A sum of squares for spinless fermions on a star with six arms

The c are fermion operators, and n = c†c. There are N particles. Enclose the lowest eigenvalue E₀ of
  (a) H = 2n₁n₂ + 2n₁n₃ + 2n₁n₄ + 2n₁n₅ + 2n₁n₆ + 2n₁n₇ − (3c†₁c₂ + 3c†₁c₃ + 3c†₁c₄ + 3c†₁c₅ + 3c†₁c₆ + 3c†₁c₇ + h.c.); N = 4
  (b) H = 2n₁n₂ − n₁n₃ − n₁n₄ + 2n₁n₅ − n₁n₆ − n₁n₇ − (c†₁c₂ + c†₁c₃ + c†₁c₄ + c†₁c₅ + c†₁c₆ + c†₁c₇ + h.c.); N = 2

Bounds are rounded outwards (lower ones down, upper ones up). Unless stated otherwise, percentages come from the rounded numbers as printed.

(a) The aim is to write the energy as a constant plus squares A†A, whose means cannot be negative. H is unchanged by complex conjugation and the site permutations (2 3 4 5 6 7) and (2 3). Average the ground state over the group that these generate, and write ≃ between operators that then have equal means. Then H ≃ −36c†₁c₂ + 12n₁n₂. Take
  A₁ = 9c₁ − c₂ − 4c₃ − 4c₄ − 3c₅ − 3c₆ − 4c₇ − n₁c₂ + 6n₂c₁
    A₁†A₁ = 81n₁ + n₂ + 16n₃ + 16n₄ + 9n₅ + 9n₆ + 16n₇ + 147n₁n₂ − (9c†₁c₂ + 36c†₁c₃ + 36c†₁c₄ + 27c†₁c₅ + 27c†₁c₆ + 36c†₁c₇ − 4c†₂c₃ − 4c†₂c₄ − 3c†₂c₅ − 3c†₂c₆ − 4c†₂c₇ − 16c†₃c₄ − 12c†₃c₅ − 12c†₃c₆ − 16c†₃c₇ − 12c†₄c₅ − 12c†₄c₆ − 16c†₄c₇ − 9c†₅c₆ − 12c†₅c₇ − 12c†₆c₇ − 4n₁c†₂c₃ − 4n₁c†₂c₄ − 3n₁c†₂c₅ − 3n₁c†₂c₆ − 4n₁c†₂c₇ + 24n₂c†₁c₃ + 24n₂c†₁c₄ + 18n₂c†₁c₅ + 18n₂c†₁c₆ + 24n₂c†₁c₇ + h.c.) ≃ 81n₁ + 67n₂ − 342c†₁c₂ + 294c†₂c₃ + 147n₁n₂ + 36n₁c†₂c₃ − 216n₂c†₁c₃
  A₂ = 10c†₁ + 4c†₂ + 3c†₃ + c†₄ + 3c†₅ + 4c†₆ + 4c†₇ − 2n₁c†₂ + 3n₁c†₄ − 6n₂c†₁
    A₂†A₂ = 167 − 97n₁ − 100n₂ − 9n₃ − n₄ − 9n₅ − 16n₆ − 16n₇ + 96n₁n₂ − 15n₁n₄ − (8c†₁c₂ + 30c†₁c₃ + 40c†₁c₄ + 30c†₁c₅ + 40c†₁c₆ + 40c†₁c₇ + 12c†₂c₃ + 4c†₂c₄ + 12c†₂c₅ + 16c†₂c₆ + 16c†₂c₇ + 3c†₃c₄ + 9c†₃c₅ + 12c†₃c₆ + 12c†₃c₇ + 3c†₄c₅ + 4c†₄c₆ + 4c†₄c₇ + 12c†₅c₆ + 12c†₅c₇ + 16c†₆c₇ − 6n₁c†₂c₃ + 4n₁c†₂c₄ − 6n₁c†₂c₅ − 8n₁c†₂c₆ − 8n₁c†₂c₇ + 9n₁c†₃c₄ + 9n₁c†₄c₅ + 12n₁c†₄c₆ + 12n₁c†₄c₇ − 18n₂c†₁c₃ − 24n₂c†₁c₄ − 18n₂c†₁c₅ − 24n₂c†₁c₆ − 24n₂c†₁c₇ + h.c.) ≃ 167 − 97n₁ − 151n₂ − 376c†₁c₂ − 294c†₂c₃ + 81n₁n₂ − 36n₁c†₂c₃ + 216n₂c†₁c₃
  (Σn − 4) ≃ −4 + n₁ + 6n₂, whose mean is 0
Let W = A₁†A₁ + A₂†A₂ + 14(Σn − 4), and compare it with the energy term by term:
operator | coefficient in W | in 20H
c†₁c₂ | −342 − 376 = −718 | −720
n₁n₂ | 147 + 81 = 228 | 240
n₁ | 81 − 97 + 14 = −2 | 0
n₂ | 67 − 151 + 14·6 = 0 | 0
c†₂c₃ | 294 − 294 = 0 | 0
n₂c†₁c₃ | −216 + 216 = 0 | 0
n₁c†₂c₃ | 36 − 36 = 0 | 0
1 | 167 + 14·(−4) = 111 | 0
So 20H ≃ W − 111 + 2n₁ − 2c†₁c₂ + 12n₁n₂. As ⟨W⟩ ≥ 0 and products of n's have means in [0, 1] and the other terms in [−½, ½], E₀ ≥ (−111 − 1)/20 = −28/5 = −5.6.

For an upper bound, take the product (unnormalized; a ket lists its sites' occupations, and its own creation operators stand in the order of those sites):
  3|111100⟩ − 2|111010⟩ − |111001⟩ + 2|110110⟩ + |110101⟩ − 2|101110⟩ − |101101⟩ − 6|011110⟩ − 4|011101⟩ + |011011⟩ − |010111⟩ + |001111⟩ on sites 1, 2, 3, 5, 6 and 7, with ⟨c†₁c₂⟩ = ⟨c†₁c₃⟩ = ⟨c†₁c₅⟩ = 16/79, ⟨c†₁c₆⟩ = 15/79, ⟨c†₁c₇⟩ = 18/79, ⟨n₁n₂⟩ = ⟨n₁n₃⟩ = ⟨n₁n₅⟩ = 19/79, ⟨n₁⟩ = 24/79, ⟨n₁n₆⟩ = 12/79, ⟨n₁n₇⟩ = 3/79
  |0⟩ on site 4
The blocks are created one after another. Between two of them, hopping has mean 0, and densities are independent. This gives −18·(16/79) − 6·(15/79) − 6·(18/79) = −486/79 from the hopping and 6·(19/79) + 2·(12/79) + 2·(3/79) = 144/79 from the interaction. So ⟨H⟩ = −342/79 ≤ −4.3291.

Hence −5.6 ≤ E₀ ≤ −4.3291, a gap of 21% of the energy that the trial state gains by hopping (6.152). Numerically (uncertified) E₀ ≈ −4.9373, so the lower bound has 52% of the slack. Of the unrounded lower bound's slack in the ground state, in shares rounded to add up, the squares in turn hold 25%, 51%, and the leftover terms 24%.

(b) H is unchanged by complex conjugation and the site permutations (3 4 6 7), (2 5) and (3 4). Average the ground state over the group that these generate, and write ≃ between operators that then have equal means. Then H ≃ −4c†₁c₂ − 8c†₁c₃ + 4n₁n₂ − 4n₁n₃. Take
  A₁ = 9c₁ − 3c₂ − 3c₃ − 3c₄ − 3c₅ − 4c₆ − 3c₇ − 8n₆c₁
    A₁†A₁ = 81n₁ + 9n₂ + 9n₃ + 9n₄ + 9n₅ + 16n₆ + 9n₇ − 80n₁n₆ − (27c†₁c₂ + 27c†₁c₃ + 27c†₁c₄ + 27c†₁c₅ + 36c†₁c₆ + 27c†₁c₇ − 9c†₂c₃ − 9c†₂c₄ − 9c†₂c₅ − 12c†₂c₆ − 9c†₂c₇ − 9c†₃c₄ − 9c†₃c₅ − 12c†₃c₆ − 9c†₃c₇ − 9c†₄c₅ − 12c†₄c₆ − 9c†₄c₇ − 12c†₅c₆ − 9c†₅c₇ − 12c†₆c₇ − 24n₆c†₁c₂ − 24n₆c†₁c₃ − 24n₆c†₁c₄ − 24n₆c†₁c₅ − 24n₆c†₁c₇ + h.c.) ≃ 81n₁ + 18n₂ + 43n₃ − 108c†₁c₂ − 234c†₁c₃ + 156c†₂c₃ + 18c†₂c₅ + 126c†₃c₄ − 80n₁n₃ + 96n₃c†₁c₂ + 144n₃c†₁c₄
  A₂ = 7c†₁ + 3c†₂ + 3c†₃ + 3c†₄ + 3c†₅ + 3c†₆ + 4c†₇ + 8n₇c†₁
    A₂†A₂ = 110 − 49n₁ − 9n₂ − 9n₃ − 9n₄ − 9n₅ − 9n₆ + 160n₇ − 176n₁n₇ − (21c†₁c₂ + 21c†₁c₃ + 21c†₁c₄ + 21c†₁c₅ + 21c†₁c₆ + 60c†₁c₇ + 9c†₂c₃ + 9c†₂c₄ + 9c†₂c₅ + 9c†₂c₆ + 12c†₂c₇ + 9c†₃c₄ + 9c†₃c₅ + 9c†₃c₆ + 12c†₃c₇ + 9c†₄c₅ + 9c†₄c₆ + 12c†₄c₇ + 9c†₅c₆ + 12c†₅c₇ + 12c†₆c₇ + 24n₇c†₁c₂ + 24n₇c†₁c₃ + 24n₇c†₁c₄ + 24n₇c†₁c₅ + 24n₇c†₁c₆ + h.c.) ≃ 110 − 49n₁ − 18n₂ + 133n₃ − 84c†₁c₂ − 246c†₁c₃ − 156c†₂c₃ − 18c†₂c₅ − 126c†₃c₄ − 176n₁n₃ − 96n₃c†₁c₂ − 144n₃c†₁c₄
  A₃ = 2n₂ − c†₂c₁ (a G condition, as squares of one-body operators are called)
    A₃†A₃ = n₁ + 4n₂ − n₁n₂ − (2c†₁c₂ + h.c.) ≃ n₁ + 4n₂ − 4c†₁c₂ − n₁n₂
  (Σn − 2) ≃ −2 + n₁ + 2n₂ + 4n₃, whose mean is 0
Let W = A₁†A₁ + A₂†A₂ + 12A₃†A₃ − 44(Σn − 2):
operator | in W | in 60H
c†₁c₂ | −108 − 84 + 12·(−4) = −240 | −240
c†₁c₃ | −234 − 246 = −480 | −480
n₁n₂ | 12·(−1) = −12 | 240
n₁n₃ | −80 − 176 = −256 | −240
n₁ | 81 − 49 + 12 − 44 = 0 | 0
n₂ | 18 − 18 + 12·4 − 44·2 = −40 | 0
c†₂c₃ | 156 − 156 = 0 | 0
c†₂c₅ | 18 − 18 = 0 | 0
n₃c†₁c₂ | 96 − 96 = 0 | 0
n₃ | 43 + 133 − 44·4 = 0 | 0
c†₃c₄ | 126 − 126 = 0 | 0
n₃c†₁c₄ | 144 − 144 = 0 | 0
1 | 110 − 44·(−2) = 198 | 0
So 60H ≃ W − 198 + 40n₂ + 252n₁n₂ + 16n₁n₃. Thus E₀ ≥ −33/10 = −3.3.

For an upper bound, fill the orthogonal orbitals (0, 0, −1, −1, 0, 0, 2) and (3, 1, 1, 1, 1, 1, 1). Then γᵢⱼ = ⟨c†ᵢcⱼ⟩ is the sum of vᵢvⱼ/|v|² over the orbitals v, so γ₁₁ = 3/5, γ₂₂ = γ₅₅ = γ₆₆ = 1/15, γ₃₃ = γ₄₄ = 7/30, γ₇₇ = 11/15, γ₁₂ = γ₁₃ = γ₁₄ = γ₁₅ = γ₁₆ = γ₁₇ = 1/5. By Wick's theorem, ⟨nᵢnⱼ⟩ = γᵢᵢγⱼⱼ − γᵢⱼ², so ⟨n₁n₂⟩ = ⟨n₁n₅⟩ = ⟨n₁n₆⟩ = 0, ⟨n₁n₃⟩ = ⟨n₁n₄⟩ = 1/10, ⟨n₁n₇⟩ = 2/5. This gives −12·(1/5) = −12/5 from the hopping and −2·(1/10) − 2/5 = −3/5 from the interaction. So ⟨H⟩ = −3.

Hence −3.3 ≤ E₀ ≤ −3, a gap of 13% of the energy that the trial state gains by hopping (2.4). Numerically E₀ ≈ −3.0000, so the lower bound has all of the slack. The squares hold 38%, 29%, 5%, and the leftover terms 28%.